Two qubits with XY exchange, and one mode with anisotropic coupling

With Pauli matrices X, Y, Z and an untruncated oscillator a, in units of a's quantum,
H = 1.5(Z₁ + Z₂) + 0.5(X₁X₂ + Y₁Y₂) + a†a + [(X₁ + X₂ + 0.5i(Y₁ + Y₂))a† + h.c.].
Bound the ground energy E from below, by sums of squares and by constraints on the ground state's moments.

Bounds are rounded outwards (lower ones down, upper ones up). Gaps and percentages come from the printed numbers, unless stated otherwise.

H is real and commutes with Z₁Z₂(−1)^(a†a) and the relabelling (2 → 1, 1 → 2). A Ritz state with up to 20 quanta gives E ≤ −4.41662, which is S ≈ 1.42 below the uncoupled level at −3.000. Dropping the square A†A with A = X₁ + X₂ + 0.5i(Y₁ + Y₂) + a leaves −2.5 + 2.5(Z₁ + Z₂) − 1.5X₁X₂, so E ≥ −7.7202, a gap of 2.3 S.

Any other squares A†A may be dropped too, if what remains acts on the qubits alone. Letting A combine a, a† and qubit operators of the same symmetry gives −4.8064, closing 88% of that gap. Further terms in A, the best pair first, with the runners-up in brackets:
X₁X₂a and X₁X₂a†: −4.6154, 94% closed (in their place, the pair with Z₁Z₂a would reach about −4.6800 and that with Y₁Y₂a −4.7191).
Y₁Y₂a and Y₁Y₂a†: −4.5769, 95% closed (in their place, the pair with Z₁Z₂a would reach about −4.5769 and that with (Z₁a + Z₂a) −4.6154).
(Z₁a + Z₂a) and (Z₁a† + Z₂a†): −4.4518, 99% closed (in their place, the pair with (i(X₁Y₂a + Y₁X₂a)) would reach about −4.4518 and that with Z₁Z₂a −4.5769).

Pruned and rounded, such a certificate is H = R + Σ Qᵢⱼvᵢ†vⱼ, with Q positive semidefinite and given by its lower triangle:
v = (X₁ + X₂, i(Y₁ + Y₂), X₁Z₂ + Z₁X₂, i(Y₁Z₂ + Z₁Y₂), a, a†, X₁X₂a, X₁X₂a†),
Q = [1.045; −0.366, 0.31; 0.366, −0.144, 0.31; −0.021, 0.009, −0.009, 0.001; 0.314, −0.019, 0.019, −0.005, 0.18; 0.186, −0.269, −0.019, −0.005, 0, 0.32; 0.314, −0.019, 0.019, −0.005, 0.18, 0, 0.18; 0.186, 0.019, 0.269, −0.005, 0, −0.18, 0, 0.32].
Expanding reproduces H's terms with oscillators, here up to adjoints and relabelling:
X₁a: 0.314 + 0.186 + 0.314 + 0.186 = 1
iY₁a: 0.019 − 0.269 + 0.019 − 0.269 = −0.5
a†a: 0.18 + 0.32 + 0.18 + 0.32 = 1
X₁Z₂a: 0.019 − 0.019 + 0.019 − 0.019 = 0
iY₁Z₂a: 0.005 − 0.005 + 0.005 − 0.005 = 0
X₁X₂a†a: 2·0.18 − 2·0.18 = 0
What remains is R = −3.972 − 0.656(X₁X₂ + Y₁Y₂) − 0.66Z₁Z₂, whose lowest eigenvalue gives E ≥ −4.632. This short version closes 93% of the first gap.

Allowing every A that is linear in the oscillator is the same as minimizing ⟨H⟩ over moments of degree 2 with all ⟨A†A⟩ ≥ 0, and gives −4.4518. An eigenstate also has ⟨[H, O]⟩ = 0, which that optimum violates. Of the most violated cases, these four gain most, with shares from unrounded bounds:
[H, X₁Z₂a] = −Z₂ − 0.5(X₁X₂ − Z₁Z₂) − iX₁Y₂ − iY₂a − X₁Z₂a + 3iY₁Z₂a + X₁X₂a² − X₁X₂a†a − Z₁Z₂a² + Z₁Z₂a†a − 2i(X₁Y₂a² + X₁Y₂a†a) has the mean −0.36. Imposed alone, it closes 8.2% of what is left.
[H, iY₁a] = 0.5 − Z₁ − iY₁X₂ + 0.5Y₁Y₂ + 3X₁a − iY₁a − Z₁X₂a − 2(Z₁a² + Z₁a†a) has the mean 0.38. Imposed alone, it closes 1.4% of what is left.
[H, X₁a] = −1 + 0.5Z₁ − X₁X₂ − 0.5iX₁Y₂ − X₁a + 3iY₁a − iZ₁Y₂a − Z₁a² + Z₁a†a has the mean 0.13. Imposed alone, it closes 1.1% of what is left.
[H, iY₁Z₂a] = 0.5Z₂ − 0.5iY₁X₂ + Y₁Y₂ − Z₁Z₂ − X₂a + 3X₁Z₂a − iY₁Z₂a + i(Y₁X₂a² − Y₁X₂a†a) + 2(Y₁Y₂a² + Y₁Y₂a†a − Z₁Z₂a² − Z₁Z₂a†a) has the mean −0.075. Imposed alone, it closes under 1% of what is left.
A ground state has ⟨O†[H, O]⟩ ≥ 0 as well, since O cannot lower its energy. One case limits the fourth moment:
O = a²: ⟨2(X₁a†²a + X₂a†²a) + i(Y₁a†²a + Y₂a†²a) + 2a†²a²⟩ ≤ 0.

In the table O runs over the products whose commutator fits the degree, and ⟨Oᵢ†[H, Oⱼ]⟩ is a positive matrix.
constraints | moments | lower bound | gap/S | time
degree 2: squares | 19 | −4.4518 | 0.025 | 10 ms
and [H, O] | 19 | −4.4421 | 0.018 | 10 ms
and O†[H, O] | 19 | −4.4421 | 0.018 | 30 ms
degree 4: squares alone | 44 | −4.4518 | 0.025 | 40 ms
and O†[H, O] for O = a² | 44 | −4.4469 | 0.021 | 30 ms
and [H, O] | 44 | −4.4305 | 0.0098 | 30 ms
and O†[H, O] | 44 | −4.4181* | 0.0010 | 90 ms
*Proved, but the solver was too inaccurate to tell whether these constraints give more.
Squares of degree 4 alone gain nothing, as their quartic terms cannot cancel. The solver's residuals are bounded with the ground state's ‖aᵏψ‖ ≤ 3ᵏ, which follows from taking those powers for O. Maximizing ⟨H⟩ under the last row's constraints gives E ≤ −4.397 with no trial state.

With ⟨H⟩ held below the Ritz bound, the sixth row encloses these moments of the equal mixture of ground states:
moment | first row's optimum (uncertified) | proved
⟨Z₁⟩ | −0.520 | [−0.56, −0.49]
⟨X₁X₂⟩ | 0.703 | [0.63, 0.72]
⟨Y₁Y₂⟩ | −0.028 | [−0.02, 0.00]
⟨X₁a⟩ | −1.379 | [−1.46, −1.23]
⟨iY₁a⟩ | 0.130 | [0.11, 0.14]
⟨a²⟩ | 2.628 | [2.34, 2.80]
⟨a†a⟩ | 2.545 | [2.14, 2.79]